A particle in a wavy disc with the harmonic 6

A hard wall follows (1.25ρ cos t, ρ sin t), with ρ = 1 + 0.02 cos 6t. Bound the lowest eigenvalue λ of the continuum −∇² inside.

Bounds, including those on the sums u and v, are rounded outwards (lower ones down, upper ones up). Percentages come from the printed bounds.

The area is 1.25025π, so Faber–Krahn gives λ ≥ 4.625. In polar coordinates, these two sums solve −∇²ψ = k²ψ exactly, for k = 2.17 and 2.19:

u = J₀(2.17r) + 0.33 J₂(2.17r) cos 2θ − 0.23 J₄(2.17r) cos 4θ + 6.7 J₆(2.17r) cos 6θ
v = J₀(2.19r) + 0.32 J₂(2.19r) cos 2θ − 0.24 J₄(2.19r) cos 4θ + 6.2 J₆(2.19r) cos 6θ

Along the part of the wall that symmetry doesn't repeat, with each term rounded to three decimals and left out if that gives zero:

t | r, θ | u on the wall | v on the wall
0° | 1.275, 0.0° | −0.171 + 0.157 − 0.024 + 0.049 = 0.011 | −0.182 + 0.153 − 0.025 + 0.048 = −0.006
7.5° | 1.264, 6.0° | −0.161 + 0.153 − 0.021 + 0.038 = 0.009 | −0.172 + 0.149 − 0.023 + 0.037 = −0.009
15° | 1.235, 12.1° | −0.133 + 0.141 − 0.014 + 0.012 = 0.006 | −0.144 + 0.137 − 0.015 + 0.012 = −0.010
22.5° | 1.199, 18.3° | −0.098 + 0.122 − 0.006 − 0.012 = 0.006 | −0.109 + 0.119 − 0.006 − 0.012 = −0.008
30° | 1.169, 24.8° | −0.066 + 0.096 + 0.003 − 0.026 = 0.007 | −0.077 + 0.094 + 0.003 − 0.025 = −0.005
37.5° | 1.147, 31.5° | −0.043 + 0.066 + 0.010 − 0.027 = 0.006 | −0.054 + 0.065 + 0.011 − 0.027 = −0.005
45° | 1.132, 38.7° | −0.026 + 0.032 + 0.014 − 0.016 = 0.004 | −0.038 + 0.031 + 0.016 − 0.015 = −0.006
52.5° | 1.115, 46.2° | −0.007 − 0.006 + 0.015 + 0.003 = 0.005 | −0.019 − 0.006 + 0.016 + 0.003 = −0.006
60° | 1.089, 54.2° | 0.021 − 0.044 + 0.011 + 0.017 = 0.005 | 0.010 − 0.043 + 0.012 + 0.017 = −0.004
67.5° | 1.055, 62.6° | 0.061 − 0.078 + 0.004 + 0.017 = 0.004 | 0.050 − 0.077 + 0.005 + 0.016 = −0.006
75° | 1.019, 71.5° | 0.105 − 0.105 − 0.003 + 0.005 = 0.002 | 0.093 − 0.102 − 0.003 + 0.005 = −0.007
82.5° | 0.991, 80.7° | 0.139 − 0.120 − 0.008 − 0.007 = 0.004 | 0.127 − 0.118 − 0.009 − 0.007 = −0.007
90° | 0.980, 90.0° | 0.152 − 0.125 − 0.010 − 0.011 = 0.006 | 0.140 − 0.123 − 0.010 − 0.011 = −0.004

A fine grid with a bound on the second derivative proves u ≥ 0.0019 and v ≤ −0.0040 on the whole wall. As v(0) = 1, a nodal domain of v lies inside, so λ ≤ 2.19² = 4.7961. If u were negative somewhere inside, that nodal domain would have the level 2.17², and so by Faber–Krahn an area of at least 1.228π. For r ≤ 0.2, |Jₘ(x)| ≤ (x/2)ᵐ/m! gives u ≥ J₀(0.434) − 0.008 > 0. The remaining area 1.21025π is too small. So u is positive, and by Barta λ ≥ 2.17² = 4.7089. Linear programs for the coefficients, which must leave a margin for the gaps in the grid, give:

highest order | lower | upper | gap/upper | time
0 | 3.55 | 6.03 | 41% | 0.2 s
2 | 4.55 | 4.93 | 7.7% | 0.4 s
4 | 4.55 | 4.93 | 7.7% | 0.4 s
8 | 4.735 | 4.759 | 0.50% | 0.6 s
14 | 4.7456 | 4.7481 | 0.053% | 0.7 s
22 | 4.74656 | 4.74708 | 0.011% | 1.1 s

The best lower bound, 4.74656, beats Faber–Krahn by 2.6%.